He⁺ in a spherical cavity with a screening cloud: local-energy bounds

In atomic units, H = −½∇² − 2/r + 0.5 − (1/54)r² acts in the 3D continuum region r < 3, with ψ = 0 at r = 3. The terms after the first two are the potential of a uniform cloud of charge −1 that fills the ball. Bound E, the lowest level with ℓ = 1, from both sides. Levels are counted within that sector.

Bounds, including intermediate ones, are rounded outwards (lower ones down, upper ones up). Gaps and shortfalls come from the printed numbers.

The terms 0.5 − (1/54)r² are at least 1/3. Removing the wall at r = 3 lowers every level, to the Coulomb level n = 1 + 1 = 2, so E ≥ −2²/(2·2²) + 1/3 ≥ −0.1667. A share 0.67 of the kinetic energy holds −2/r above its level n = 2, −0.5/0.67. The other 0.33 sees the empty cavity, whose lowest level exceeds 1.121, so E ≥ 0.33·1.121 − 0.5/0.67 + 1/3 ≥ −0.04301. The tangent 2/r ≤ 1/r² + 1 turns the empty cavity's Bessel order 3/2 into 1/2. That function's first positive zero exceeds 3.141, so E ≥ 3.141²/18 − 1 + 1/3 ≥ −0.1186.

Put r = 3x and write the radial function as r f(x). On 0 < x < 1,
  Hf = [−x f″ − 4f′ − (12 − 9x + 3x³)f]/(18x).
The boundary condition is f(1) = 0. If f > 0 inside, E lies between the extremes of the local energy e = Hf/f (Barta). For e to stay finite, f needs f′(0) = −3f(0) (the cusp) and f″(1) = −4f′(1).

For f = a₀ + a₁x + a₂x² + a₃x³ that means 3a₀ + a₁ = 0, a₀ + a₁ + a₂ + a₃ = 0 and 2a₁ + 5a₂ + 9a₃ = 0, so f = 1 − 3x + 3x² − x³ = (1 − x)(1 − 2x + x²). It has a multiple zero at an end, and gives no two-sided bound.

Degree 4 allows:
  f = (1 − x)(8 − 16x + 13x² − 4x³) = 8 − 24x + 29x² − 17x³ + 4x⁴,
  f′ = −24 + 58x − 51x² + 16x³,
  f″ = 58 − 102x + 48x²,
  18x·Hf = 70x − 258x² + 329x³ − 129x⁴ − 51x⁵ + 51x⁶ − 12x⁷,
  e = (70 − 188x + 141x² + 12x³ − 39x⁴ + 12x⁵)/(144 − 288x + 234x² − 72x³).
Expand both polynomials in x^j(1 − x)^(5 − j):
j | numerator | denominator | ratio
0 | 70 | 144 | 0.486
1 | 162 | 432 | 0.375
2 | 89 | 522 | 0.170
3 | 7 | 342 | 0.020
4 | 6 | 126 | 0.048
5 | 8 | 18 | 0.444
The denominators are positive, so f has no other zero and e is a weighted mean of the ratios. Rows 3 and 0, rounded outwards, prove 0.020 ≤ E ≤ 0.487. Subdivision sharpens that to 0.130 ≤ E ≤ 0.487, with e least near x = 0.72.

Degree 7 does better:
  f = (1 − x)(311 − 622x + 650x² − 453x³ + 213x⁴ − 63x⁵ + 9x⁶) = 311 − 933x + 1272x² − 1103x³ + 666x⁴ − 276x⁵ + 72x⁶ − 9x⁷,
  f′ = −933 + 2544x − 3309x² + 2664x³ − 1380x⁴ + 432x⁵ − 63x⁶,
  f″ = 2544 − 6618x + 7992x² − 5520x³ + 2160x⁴ − 378x⁵,
  18x·Hf = 1275x − 3807x² + 5103x³ − 4080x⁴ + 1602x⁵ + 591x⁶ − 1242x⁷ + 747x⁸ − 216x⁹ + 27x¹⁰,
  e = (425 − 844x + 857x² − 503x³ + 31x⁴ + 228x⁵ − 186x⁶ + 63x⁷ − 9x⁸)/(1866 − 3732x + 3900x² − 2718x³ + 1278x⁴ − 378x⁵ + 54x⁶).
Expand both polynomials in x^j(1 − x)^(8 − j):
j | numerator | denominator | ratio
0 | 425 | 1866 | 0.22776
1 | 2556 | 11196 | 0.22830
2 | 6849 | 30024 | 0.22812
3 | 10715 | 46806 | 0.22892
4 | 10581 | 46188 | 0.22909
5 | 6722 | 29430 | 0.22841
6 | 2685 | 11784 | 0.22785
7 | 618 | 2700 | 0.22889
8 | 62 | 270 | 0.22963
Rows 0 and 8, rounded outwards, prove 0.22775 ≤ E ≤ 0.22963.

The next level in the sector is Δ ≈ 1.90 higher. Polynomials fitted to flatten e about a numerical solution's energy, checked exactly, give:
degree | lower | upper | gap/Δ | seconds
5 | 0.201 | 0.262 | 0.032 | 0.005
7 | 0.22849 | 0.22860 | 5.8e-5 | 0.01
9 | 0.228538 | 0.228550 | 6.3e-6 | 0.01
11 | 0.228543648 | 0.228543725 | 4.1e-8 | 0.02

At E ≈ 0.2285 the eigenfunction's series begins 1 − 3x + 4.09x² − 3.54x³ + 2.12x⁴ − 0.845x⁵, and f/311 begins 1 − 3x + 4.09x² − 3.55x³ + 2.14x⁴ − 0.887x⁵. The printed f of degree 7 has ⟨r⟩ ≈ 1.558, against 1.558 for the eigenfunction (both uncertified). Its bounds are 9.9e-4 Δ apart, while its mean energy is only 2.3e-9 Δ above E (from unrounded values). The comparison bounds fall short of the best upper bound by 0.21 Δ (free atom), 0.14 Δ (shared kinetic energy) and 0.18 Δ (inverse-square tangent).

The sector's lowest level of H + g/r is concave in g, with slope ⟨1/r⟩. Local-energy bounds put it above 0.30175 at g = 0.1, above 0.15438 at g = −0.1 and below 0.22855 at g = 0. The two chords give 0.7320 ≤ ⟨1/r⟩ ≤ 0.7417.